Casimir inequalities for the spin-½ Heisenberg ladder with unequal legs

Each cell n ∈ ℤ has spins aₙ and bₙ of length ½ (ħ = 1), and

H = Σₙ [2 aₙ·aₙ₊₁ + 3 bₙ·bₙ₊₁ + aₙ·bₙ].

Bound the ground-state energy per cell, e, in exact rationals by adding angular momenta.

Bounds and percentage ranges are rounded outwards (lower ends down, upper ends up). The gap and percentages come from the printed bounds.

Averaged over n, let x = ⟨aₙ·aₙ₊₁⟩, y = ⟨bₙ·bₙ₊₁⟩ and z = ⟨aₙ·bₙ⟩, so that e = 2x + 3y + z. A block here is two groups of spins, with one coupling inside each and one between them. The pairs in a group of total length A add up to [A(A + 1) − Σs(s + 1)]/2, and groups of lengths A ≥ B have a scalar product in [−B(A + 1), AB]. A block's lowest level is a linear inequality on the means, and a linear program combines these.

Single bonds give x ≥ −3/4, y ≥ −3/4 and z ≥ −3/4, so e ≥ −3/2 − 9/4 − 3/4 = −9/2 = −4.5.

Blocks of three spins:
- a₂·(a₁ + a₃) ≥ −½×(1 + 1), so x ≥ −1/2 (the last optimum had −3/4).
- b₂·(b₁ + b₃) ≥ −½×(1 + 1), so y ≥ −1/2 (was −3/4).
- b₂·(b₁ + a₂) ≥ −½×(1 + 1), so y + z ≥ −1 (was −3/2).
Then e = 2x + 2y + (y + z) ≥ −1 − 1 − 1 = −3. An optimal point is x = −1/2, y = −1/2, z = −1/2.

Blocks of four spins:
- b₂·(b₁ + a₂ + b₃) ≥ −½×(3/2 + 1), so 2y + z ≥ −5/4 (was −3/2).
Then e = 2x + y + (2y + z) ≥ −1 − 1/2 − 5/4 = −11/4 = −2.75. An optimal point is x = −1/2, y = −1/2, z = −1/4. Such blocks of five or six gain nothing in x, y and z alone.

All two-group blocks of up to six among seven consecutive spins (ordered a₁, b₁, a₂, …), with 10 unknowns, stay at −11/4.

From above, take products of blocks in which two groups at full length are coupled to their least total spin. The projection theorem gives the moments, and a bond between blocks has their product. Periods of 1, 2, 3 and 4 cells were searched.
- Single spins, repeated every two cells: point a₁, b₂ up and b₁, a₂ down. Then x = −1/4, y = −1/4 and z = −1/4, so e ≤ −3/2 = −1.5.
- Pairs, repeated every two cells: couple a₁ with a₂ to a singlet, so that ⟨a₁·a₂⟩ = −3/4; likewise b₁ with b₂. Then x = (−3/4 + 0)/2 = −3/8, y = (−3/4 + 0)/2 = −3/8 and z = 0, so e ≤ −15/8 = −1.875.
- Up to five spins: nothing lower was found.

Numerically, weighted clusters of 13 spins certify e ≥ −2.415 (1 s for the best cluster tried), and a matrix-product state of bond dimension 32 certifies e ≤ −2.356 (0.6 s). The gap between the rational bounds −11/4 and −15/8 is 0.875, about 37% of |e| ≈ 2.356. By the numerical bounds, the rational lower bound's own error is 38 to 46% of that gap.

The matrix-product state has x = −0.422, y = −0.423 and z = −0.243 (uncertified). Its excess over −11/4 is the sum of each inequality's slack times its multiplier:

inequality | slack | multiplier | product
x ≥ −1/2 | 0.078 | 2 | 0.156
y ≥ −1/2 | 0.077 | 1 | 0.077
2y + z ≥ −5/4 | 0.161 | 1 | 0.161

These products, from the rounded means, add up to 0.394.

With coupling J on the z bonds, e = 2x + 3y + Jz. Other blocks then matter too:
- a₂·(a₁ + b₂ + a₃) ≥ −½×(3/2 + 1), so 2x + z ≥ −5/4.

J | optimal x, y, z | e ≥
0 to 5/2 | −1/2, −1/2, −1/4 | −5/2 − (1/4)J
5/2 to 12 | −1/4, −1/4, −3/4 | −5/4 − (3/4)J